Closed-form bounds for [4]triangulene in the Hubbard model

The molecule is C₃₃H₁₅, with the SMILES [CH]1C=CC2=CC3=C4C5=C6C(=CC7=C8C(=CC9=CC%10=CC=CC(=C3)C%10=C4C9=C86)[CH]C=C7)[CH]C1=C25. Its 33 carbons, numbered in that order, have one π orbital each, and the 42 bonds are 1–2–…–23, 24–25–26–27, 28–29–30, 31–32–33, 1–32, 4–33, 6–23, 7–25, 8–33, 9–27, 10–31, 12–30, 13–27, 14–28, 16–26, 18–24 and 22–24. The Hamiltonian is H = −t Σ hᵢⱼ + U Σ nᵢ↑nᵢ↓, where hᵢⱼ = Σσ (c†ᵢσ cⱼσ + h.c.) hops along a bond. Here t = 1 and U = 2, so energies are in units of t.

We bracket E₀, the lowest energy of this finite lattice model with 33 π electrons, from the bond graph and its spectrum. Working figures are rounded, while bounds come from interval arithmetic.

Bounds are rounded outwards (lower ones down, upper ones up), and working figures to the nearest. Gaps and percentages come from the printed bounds.

The graph is bipartite, with the 18 atoms 1, 3, 5, 7, 9, 11, 13, 15, 17, 19, 21, 23, 24, 26, 28, 30, 31 and 33 on one sublattice and 15 on the other, so by Lieb's theorem the ground state has spin 3/2. Its adjacency matrix A has three zero eigenvalues, and the others are ±x, where y = x² solves y¹⁵ − 42y¹⁴ + 792y¹³ − … − 78400 = 0. So x = 2.7333, 2.3836 (twice), 1.9337, 1.9084 (twice), 1.4142 (three times), 1.3378, 1 (three times) and 0.8226 (twice). Dropping the repulsion gives E₀ ≥ −2Σx ≥ −46.954.

Langer and Mattis's bound splits H − 16.5 by spin, into two copies of Tσ + 0.5Σsᵢ(nᵢσ − ½), where Tσ is one spin's hopping and sᵢ = 2nᵢ,−σ − 1 = ±1 is conserved. With s the diagonal matrix of those signs, each is at least −½tr√(A² + 0.25 − 0.5(As + sA)). Changing sign on one sublattice reverses only the last term, so by concavity it can be dropped:
E₀ ≥ 16.5 − tr√(A² + 0.25) ≈ 16.5 − 2(2.7787 + 2×2.4355 + 1.9973 + 2×1.9728 + 3×1.5000 + 1.4282 + 3×1.1180 + 2×0.9626) − 3×0.5 = −34.6000, and the certified bound is E₀ ≥ −34.601.

Counting closed walks avoids the eigenvalues. From tr A² = 84, Jensen's inequality gives E₀ ≥ 16.5 − 33√(28/11 + 0.25) ≥ −38.675. The graph has 42 bonds, 69 two-bond paths, 114 three-bond paths, 18 three-armed stars and 10 6-cycles, so tr A⁴ = 2×42 + 4×69 = 360 and tr A⁶ = 2×42 + 12×69 + 6×114 + 12×18 + 12×10 = 1932. The Gauss rule with these moments of y = x² has nodes at the roots of 134y² − 931y + 908, 1.1735 and 5.7743, with weights 23.1594 and 9.8406. It can only overestimate √(y + 0.25), whose fourth derivative is negative, so E₀ ≥ −35.285, which recovers 83% of the 4.074 that Jensen lost.

For upper bounds, let the two spins fill the negative levels of −A with opposite staggered potentials ±Δ. At Δ = 0.3, with ω = √(x² + Δ²), each eigenvalue ±x contributes −x²/ω to the hopping energy and Δ/ω to the total staggered moment.

x | eigenvalues | ω | x²/ω | Δ/ω
2.7333 | 2 | 2.7497 | 2.7170 | 0.1091
2.3836 | 4 | 2.4024 | 2.3649 | 0.1249
1.9337 | 2 | 1.9568 | 1.9109 | 0.1533
1.9084 | 4 | 1.9318 | 1.8853 | 0.1553
1.4142 | 6 | 1.4457 | 1.3834 | 0.2075
1.3378 | 2 | 1.3710 | 1.3054 | 0.2188
1.0000 | 6 | 1.0440 | 0.9579 | 0.2874
0.8226 | 4 | 0.8756 | 0.7728 | 0.3426
0.0000 | 3 | 0.3000 | 0.0000 | 1.0000

The hopping energy is −46.0064, and the moment per atom is m = 0.28555. Each atom's double occupancy is (1 − mᵢ²)/4, and uneven moments only lower the total, so this spin-density wave's repulsion is at most 16.5(1 − m²) ≈ 15.1546, and E₀ ≤ −30.851. A self-consistent unrestricted determinant reaches −30.991, with |n↑ − n↓| = 0.42 (5, 11, 15, 17, 23, 31), 0.33 (1, 3, 19, 21, 28, 30), 0.21 (2, 20, 29), 0.18 (13, 24, 33), 0.17 (6, 7, 9, 10, 16, 26), 0.16 (4, 12, 14, 18, 22, 32) and 0.14 (8, 25, 27) on the atoms in brackets.

A product of singlets puts the six-electron ground state on the hexagons {1, 2, 3, 4, 32, 33}, {7, 8, 9, 25, 26, 27}, {12, 13, 14, 28, 29, 30} and {18, 19, 20, 21, 22, 24} (at most −5.4094 each) and the two-electron one on 6–23, 10–31 and 16–17 (1 − √5 = −1.2361 each), and leaves one electron on each of atoms 5, 11 and 15. The other 15 bonds average to zero, so E₀ ≤ −25.345.

With the unrestricted determinant, −34.601 ≤ E₀ ≤ −30.991, a gap of 12% of that state's binding energy from separate atoms. The ground state is also a trial state at any other U′, with energy E₀ + (U′ − 2)D, where D = Σ⟨nᵢ↑nᵢ↓⟩. Langer and Mattis's bound is −46.954 at U′ = 0 and −22.313 at U′ = 5.5, so (−22.313 + 30.991)/3.5 ≤ D ≤ (−30.991 + 46.954)/2. The mean double occupancy D/33 therefore lies between 0.075 and 0.242.